A donor with 37 nuclei, in a field

An electron spin 1/2 has H = 300 Sᶻ + Σ A S·I (model values, MHz) with 1 × ²⁰⁹Bi (I = 9/2, A = 50), 2 × ²⁹Si (I = 1/2, A = 15), 4 × ²⁹Si (I = 1/2, A = 6), 6 × ²⁹Si (I = 1/2, A = 4) and 24 × ²⁹Si (I = 1/2, A = 1). Bound the lowest energy E at M = Sᶻ + Σ Iᶻ = −14, 0 and 16.

Bounds are rounded outwards (lower ones down, upper ones up), and the pieces' minima and the coefficients in Hψ/ψ are rounded down. Gains and percentages come from the printed bounds.

A star of bonds has no sign problem, so by Perron–Frobenius each group's total spin K is maximal in the lowest state, K = (9/2, 1, 2, 3, 12). Give each a piece A S·K + βSᶻ − μm, with m = Sᶻ + Kᶻ. These sum to H − μM if Σβ = 300 + 4μ, and then E ≥ μM + the sum of their minima. Their lower Breit–Rabi levels are −A/4 − μm − ½√(A²(K+½)² + 2Aβm + β²), or AK/2 ± β/2 − μm in the stretched states m = ±(K+½). With μ = 0, β = (208, 50, 24, 16, 2) gives E ≥ −229.850 − 34.395 − 19.058 − 14.893 − 7.431 = −305.627 at every M.

Barta's bound is E ≥ min Hψ/ψ for any ψ > 0, with the off-diagonal elements made negative. View a group as 2K qubits with n up, and take ψ = Π zⁿ. To the diagonal energy, flip-flops add −Σ|A|z(2K − n)/2 with the electron up, and −Σ|A|n/(2z) with it down.

M = −14. The basis state Sᶻ = −1/2, Kᶻ = (9/2, −1, −2, −3, −12) gives E ≤ −(300 + 50×9/2 − 15×1 − 6×2 − 4×3 − 1×12)/2 = −237. With μ = −12.7 the minima are:
  A = 50, β = 220.2, at m = 3: −12.5 + 38.1 − ½√(250² + 66060 + 220.2²) ≥ −184.786
  A = 15, β = 24, at m = −3/2 (stretched): 7.5 − 12 − 19.05 ≥ −23.550
  A = 6, β = 3, at m = −3/2: −1.5 − 19.05 − ½√(15² − 54 + 3²) ≥ −27.259
  A = 4, β = 2, at m = −7/2 (stretched): 6 − 1 − 44.45 ≥ −39.450
  A = 1, β = 0, at m = −25/2 (stretched): 6 + 0 − 158.75 ≥ −152.750
So E ≥ −184.786 − 23.550 − 27.259 − 39.450 − 152.750 + 177.8 = −249.995. With z = (1.7, 0.23, 0.082, 0.053, 0.013), Hψ/ψ is at least:
  electron up, Σn = 8: −375.726 + 67.5n₁ + 9.225n₂ + 3.246n₃ + 2.106n₄ + 0.506n₅, least at (0, 0, 0, 0, 8): −371.678
  electron down, Σn = 9: −12 − 39.706n₁ − 40.109n₂ − 39.586n₃ − 39.736n₄ − 38.962n₅, least at (1, 2, 0, 6, 0): −370.34
So E ≥ −371.678 by Barta. Diagonalizing 755 states certifies [−249.7749, −249.7748], with ⟨Kᶻ⟩ ≈ (4.39, −0.94, −1.99, −2.99, −12.00).

M = 0. The basis state Sᶻ = −1/2, Kᶻ = (9/2, 1, 2, 3, −10) gives E ≤ −(300 + 50×9/2 + 15×1 + 6×2 + 4×3 − 1×10)/2 = −277. With μ = −0.7 the minima are:
  A = 50, β = 183, at m = 4: −12.5 + 2.8 − ½√(250² + 73200 + 183²) ≥ −215.363
  A = 15, β = 47.2, at m = 1/2: −3.75 + 0.35 − ½√(22.5² + 708 + 47.2²) ≥ −32.735
  A = 6, β = 22, at m = 3/2: −1.5 + 1.05 − ½√(15² + 396 + 22²) ≥ −17.071
  A = 4, β = 15, at m = 5/2: −1 + 1.75 − ½√(14² + 300 + 15²) ≥ −12.676
  A = 1, β = 30, at m = −19/2: −0.25 − 6.65 − ½√(12.5² − 570 + 30²) ≥ −17.926
So E ≥ −215.363 − 32.735 − 17.071 − 12.676 − 17.926 = −295.771. With z = (1.7, 1.7, 1.7, 1.7, 1.7), Hψ/ψ is at least:
  electron up, Σn = 22: −457.2 + 67.5n₁ + 20.25n₂ + 8.1n₃ + 5.4n₄ + 1.35n₅, least at (0, 0, 0, 0, 22): −427.5
  electron down, Σn = 23: −12 − 39.706n₁ − 11.912n₂ − 4.765n₃ − 3.177n₄ − 0.795n₅, least at (9, 2, 4, 6, 2): −432.89
So E ≥ −432.89 by Barta. Diagonalizing 2100 states certifies [−287.7789, −287.7788], with ⟨Kᶻ⟩ ≈ (4.48, 1.00, 2.00, 3.00, −9.99).

M = 16. The basis state Sᶻ = −1/2, Kᶻ = (9/2, 1, 2, 3, 6) gives E ≤ −(300 + 50×9/2 + 15×1 + 6×2 + 4×3 + 1×6)/2 = −285. With μ = −0.4 the minima are:
  A = 50, β = 188, at m = 4: −12.5 + 1.6 − ½√(250² + 75200 + 188²) ≥ −218.893
  A = 15, β = 47.4, at m = 1/2: −3.75 + 0.2 − ½√(22.5² + 711 + 47.4²) ≥ −32.978
  A = 6, β = 22, at m = 3/2: −1.5 + 0.6 − ½√(15² + 396 + 22²) ≥ −17.521
  A = 4, β = 15, at m = 5/2: −1 + 1 − ½√(14² + 300 + 15²) ≥ −13.426
  A = 1, β = 26, at m = 9/2: −0.25 + 1.8 − ½√(12.5² + 234 + 26²) ≥ −14.777
So E ≥ −218.893 − 32.978 − 17.521 − 13.426 − 14.777 − 6.4 = −303.995. With z = (2.75, 11.5, 30.3, 45.9, 187), Hψ/ψ is at least:
  electron up, Σn = 38: −3937.65 + 93.75n₁ + 93.75n₂ + 93.9n₃ + 93.8n₄ + 94n₅, least at (9, 2, 4, 6, 17): −370
  electron down, Σn = 39: −12 − 34.091n₁ − 8.153n₂ − 3.1n₃ − 2.044n₄ − 0.503n₅, least at (9, 2, 4, 6, 18): −368.843
So E ≥ −370 by Barta. Diagonalizing 414 states certifies [−295.5258, −295.5257], with ⟨Kᶻ⟩ ≈ (4.48, 1.00, 2.00, 3.00, 6.01).

Each bound's distance from the upper end of E's enclosure, relative to that end's gain below the basis state. The last two bounds optimize a log ψ that is quadratic in the n's:
M | gain | pieces | Barta | quadratic, lower | quadratic, upper
−14 | 12.7748 | 1.7% | 954% | −252.50 (21%) | −249.7682 (0.052%)
0 | 10.7788 | 74% | 1346% | −292.52 (44%) | −287.7744 (0.041%)
16 | 10.5257 | 80% | 708% | −298.50 (28%) | −295.5203 (0.051%)